Is there a gap in a qubit chain with the moves 0001 ↔ 0010 and 0100 ↔ 1000?

Each site of an infinite chain has the states |0⟩, |1⟩, and H = Σhᵢ, where hᵢ acts on 4 consecutive sites as P₁ + 2P₂ + P₃, with orthogonal projectors on
P₁: |0001⟩ − |0010⟩
P₂: |0100⟩ − 3|1000⟩
P₃: the span of |1100⟩, |1110⟩
Bound Δ, the infimum of the positive spectrum over all finite defects and domain walls between zero-energy states.

All bounds are rounded outwards (lower ones down, upper ones up). The percentage width comes from the printed bounds, as does the percentage after “at least”, which is rounded down.

The moves conserve the count N(1). Up to period 3, the repeating patterns on which no term acts are 0, 1, 01 and 011.

Upper bounds. H maps a finite defect in such patterns only to other shapes and positions of it, and any positive level among these is at least Δ (z is the Bloch phase per step, tried at ±1). A search of hundreds of defects for low levels gave these examples:
- …111 000 111…, …111 0100 111… and …111 0010 111… form a closed class, which stays in place. On it 10H = [[43,−6,−5], [−6,12,0], [−5,0,25]]. Here the lowest level is at most 1.082, a root of 10x³ − 80x² + 183x − 117.
- …000 1 000… only hops, in steps of 1. On it 10H = 30 − 11z − 11z⁻¹. At z = 1 this is 4/5.
- …1010 0 111…, …0101 1000 111… and …0101 10010 111… form a closed class, which stays in place. On it 10H = [[2,−6,0], [−6,33,−5], [0,−5,15]]. Here the lowest level is at most 0.08166, a root of 10x³ − 50x² + 53x − 4.
- …000 100000010 111… reaches more than 1000 shapes. Keeping 3, 10, 40, 200, 1000 of them, always adding the narrowest neighbour (widths up to 9, 9, 9, 10, 12), and minimizing ⟨H²⟩/⟨H⟩, which ignores zero modes, gives Δ ≤ 2.89, 0.177, 0.0586, 0.05648, 0.05632.

On 5 sites, h₁+h₂ splits the strings on which it acts into connected classes:
00001 00010 00100 01000 10000: [[5,−5,0,0,0], [−5,10,−5,0,0], [0,−5,7,−6,0], [0,0,−6,20,−6], [0,0,0,−6,18]]/10, characteristic polynomial x(100x⁴ − 600x³ + 1229x² − 998x + 253), eigenvalues 0, 0.460, 1.30, 1.61, 2.63
00011 00101: [[1,−1], [−1,1]]/2, eigenvalues 0, 1
01001 10001 10010: [[2,−6,0], [−6,23,−5], [0,−5,5]]/10, characteristic polynomial x(10x² − 30x + 11), eigenvalues 0, (15 − √115)/10, (15 + √115)/10
01100 (and 4 more with this spectrum): 1
10100 11000: [[1,−3], [−3,14]]/5, characteristic polynomial 5x² − 15x + 1, eigenvalues (15 − √205)/10, (15 + √205)/10
11100: 2

On 7 sites, h₁+h₂+h₃+h₄ has these lowest classes:
0000001 0000010 0000100 0001000 0010000 0100000 1000000: [[5,−5,0,0,0,0,0], [−5,10,−5,0,0,0,0], [0,−5,12,−11,0,0,0], [0,0,−11,30,−11,0,0], [0,0,0,−11,25,−6,0], [0,0,0,0,−6,20,−6], [0,0,0,0,0,−6,18]]/10, eigenvalues 0.0529, 0.509, 1.12, 1.43, …
the 18 strings connected to 0000011: eigenvalues 0.0354, 0.106, 0.326, 0.518, …
the 15 strings connected to 0000111: eigenvalues 0.0000544, 0.235, 0.375, 0.546, …
0001110 0010110: [[3,−1], [−1,1]]/2, characteristic polynomial 2x² − 4x + 1, eigenvalues (2 − √2)/2, (2 + √2)/2
0101001 0110001 0110010 (and 1 more with this spectrum): [[2,−6,0], [−6,33,−5], [0,−5,15]]/10, characteristic polynomial 10x³ − 50x² + 53x − 4, eigenvalues 0.0817, 1.39, 3.53
0110100 0111000: [[1,−3], [−3,19]]/5, characteristic polynomial 5x² − 20x + 2, eigenvalues (10 − 3√10)/5, (10 + 3√10)/5
1010100 1011000: [[1,−3], [−3,14]]/5, characteristic polynomial 5x² − 15x + 1, eigenvalues (15 − √205)/10, (15 + √205)/10
1101001 1110001 1110010: [[2,−6,0], [−6,43,−5], [0,−5,25]]/10, characteristic polynomial 10x³ − 70x² + 115x − 12, eigenvalues 0.112, 2.38, 4.51

Lower bounds. Let εₘ be the least nonzero level of m consecutive terms with open ends. Terms more than 3 apart commute, so their products are ≥ 0, and ‖h‖ ≤ 2. Squaring the block and adding its translates, as Knabe did, then gives Δ ≥ (mεₘ − 3² × 2)/(m − 3), which no length below makes positive. More flexibly, a semidefinite program makes Σᵢⱼhᵢhⱼ/(m − |i − j|) − γΣhᵢ/m + Y⊗1 − 1⊗Y ≥ 0 on the block, where Y acts on the excited states of m − 1 terms, within each class of strings that they connect. Over all translates Y cancels and only distant products are missing, so H² ≥ γH and Δ ≥ γ.
m | largest matrix | εₘ ≥ | in the class of | unknowns in Y | γ | seconds
4 | 18 | 0.00005 | 0000111 | 108 | fails (≈ −0.29) | 0.1
5 | 40 | 0.00005 | 00001111 | 396 | 0.0428 | 0.8
6 | 80 | 0.00005 | 000011111 | 1640 | 0.05579 | 4
7 | 177 | 0.00005 | 0000111111 | 7246 | 0.05611 | 90
8 | 333 | 0.00005 | 00001111111 | – | not run | 0.3

What mattered at m = 6. Each version of that inequality is limited by a worst block state (uncertified), whose products at distance 0, 1, … add up to about the best γ, in units of its energy. With Y = 0 it has 65, 7, 13, 15, ≈0, ≈0% of its energy on successive terms, whereas Y forces equal shares.
version | % of its energy in the leading parts of h | products by distance | γ
Y = 0 | P₁: 88, P₂: 12, the rest: <1 | 1.123, 0.072, −0.987, −0.784, ≈0, ≈0 | none
no products beyond distance 3 | P₁: 87, P₂: 7, P₃: 6 | 1.069, −0.640, −0.034, −0.508 | none
full | P₁: 91, P₂: 9, the rest: <1 | 1.0863, −0.5787, −0.6063, 0.1497, 0.0036, 0.0013 | 0.05579

So 0.05611 ≤ Δ ≤ 0.05632, a width of 0.37% of the upper bound. The level ε₈ ≤ 0.00006, with 47, 35, 12, 6, ≈0, ≈0, ≈0, ≈0% of its energy on successive terms, lies at least 99% below Δ: the ends put it inside the bulk gap.